Sums of squares for a spin-½ chain of period two with XIX, XZX, XX and YY terms

Each cell n ∈ ℤ has two spins ½, with Pauli matrices (Xₙ, Yₙ, Zₙ) and (X′ₙ, Y′ₙ, Z′ₙ), and

H = Σₙ [XₙXₙ₊₁ + 0.75 XₙZ′ₙXₙ₊₁ − 0.5 X′ₙXₙ₊₁ − 2 YₙY′ₙ].

Bound the ground-state energy per cell, e, by writing H as a constant plus squares.

Bounds are rounded outwards (lower ones down, upper ones up), but values after ≈ are rounded to the nearest. Gaps come from the printed numbers, unless stated otherwise.

Term by term, e ≥ −4.25. Anticommuting terms do better: (X₁X₂ − 2Y₁Y′₁)² = 5 and (0.75X₁Z′₁X₂ − 0.5X′₁X₂)² = 0.8125, so e ≥ −√5 − √0.8125 ≥ −3.138.

A square A†A has a nonnegative mean, and a Pauli string's lies in [−1, 1]. Write ≃ for equality once summed over translates.
A = 3 − 2Y₂Y′₂ + 2X₁X₂ has A†A = 17 − 12Y₂Y′₂ + 12X₁X₂ ≃ 17 − 12Y₁Y′₁ + 12X₁X₂.
B = 5 − 2X′₁X₂ − 4Y₂Y′₂ + 3X₁Z′₁X₂ has B†B = 54 − 20X′₁X₂ − 40Y₂Y′₂ + 30X₁Z′₁X₂ ≃ 54 − 40Y₁Y′₁ − 20X′₁X₂ + 30X₁Z′₁X₂.
The summand of H is then ≃ (1/12) A†A + (1/40) B†B − 83/30, so e ≥ −83/30 ≈ −2.7667.

A better choice:
C = 11 − 2Y₁Y′₁ − 2X′₁X₂ − 6Y₂Y′₂ + 4X₁X₂ + 3X₁Z′₁X₂ has C†C = 190 + 24Z′₁ − 16X₁X′₁ − 44Y₁Y′₁ − 44X′₁X₂ − 132Y₂Y′₂ + 88X₁X₂ + 66X₁Z′₁X₂ − 12Z₁X′₁X₂ + 24Y₁Y′₁Y₂Y′₂ ≃ 190 + 24Z′₁ − 16X₁X′₁ − 176Y₁Y′₁ − 44X′₁X₂ + 88X₁X₂ + 66X₁Z′₁X₂ − 12Z₁X′₁X₂ + 24Y₁Y′₁Y₂Y′₂.
D = 6Y₁X′₁ + 8iY₁Y′₁ + 5iX′₁X₂ − 7iY₂Y′₂ + 6iX₁X₂ − iX₁Z′₁X₂ has D†D = 211 − 108Z′₁ + 60X₁X′₁ + 56Z₁X′₁X₂ − 112Y₁Y′₁Y₂Y′₂.
E = 2X′₁X₂ + 2X₁X₂ − X₁Z′₁X₂ has E†E = 9 − 4Z′₁ + 8X₁X′₁.
The summand of H is then ≃ 0.01136 C†C + 0.00244 D†D + 0.0024 E†E − 2.69484 + 0.00048 Z′₁ + 0.01616 X₁X′₁ − 0.00064 Y₁Y′₁ − 0.00016 X′₁X₂ + 0.00032 X₁X₂ + 0.00024 X₁Z′₁X₂ − 0.00032 Z₁X′₁X₂ + 0.00064 Y₁Y′₁Y₂Y′₂, so e ≥ −2.7138, after subtracting the sizes of the leftover strings.

Matrix-product states of bond dimension χ give e ≤ −2.553 (χ = 2) and −2.554 (χ = 4 to 32). From its unrounded means, the best has ⟨C†C⟩ = 4.8, ⟨D†D⟩ = 35.7 and ⟨E†E⟩ = 2.6. With their weights these contribute 0.055 + 0.087 + 0.006 = 0.148 to its excess of about 0.160 over −2.7138, and the leftover strings the rest. The best product state found has −2.010, which puts the correlation energy at about 0.544. Gaps to −2.554 below are fractions of that.

A semidefinite program finds the best squares built from all strings, of limited length, in a window of sites (ordered 1, 1′, 2, …), with leftover terms of H bounded by their size:

most factors | most sites spanned | window | strings | e ≥ | gap | time
1 | 1 | 4 | 13 | −4.25 | 312% | 0.01 s
1 | 1 | 12 | 37 | −4.25 | 312% | 0.02 s
2 | 2 | 4 | 40 | −2.674 | 22% | 0.02 s
2 | 2 | 10 | 112 | −2.588 | 6.3% | 0.1 s
2 | 3 | 6 | 100 | −2.590 | 6.6% | 0.09 s
3 | 3 | 4 | 112 | −2.674 | 22% | 0.05 s
3 | 3 | 6 | 208 | −2.580 | 4.8% | 0.5 s
2 | 3 | 10 | 184 | −2.577 | 4.2% | 0.9 s
3 | 4 | 6 | 397 | −2.580 | 4.8% | 2 s

So −2.577 ≤ e ≤ −2.554. The lower bound comes from the row (2, 3, 10), by a separate certificate that is not printed. The row (2, 2, 10) falls from −2.588 to −2.989 when the squares may not use ZₙY′ₙ anywhere, −2.979 without Xₙ, −2.710 without XₙZ′ₙ, −2.642 without X′ₙ, −2.595 without ZₙX′ₙ, −2.589 without Yₙ and −2.589 without Y′ₙ. Dropping the identity alone widens its unrounded gap by under 1%. Other strings, which it uses no more than these, were not tested.

uncertified mean | best row's optimum | trial state
XₙXₙ₊₁ | −0.611 | −0.604
XₙZ′ₙXₙ₊₁ | −0.609 | −0.648
X′ₙXₙ₊₁ | 0.372 | 0.322
YₙY′ₙ | 0.662 | 0.652
Z′ₙ | 0.572 | 0.631
XₙX′ₙ | −0.556 | −0.489
ZₙX′ₙXₙ₊₁ | −0.375 | −0.401
YₙY′ₙYₙ₊₁Y′ₙ₊₁ | 0.534 | 0.494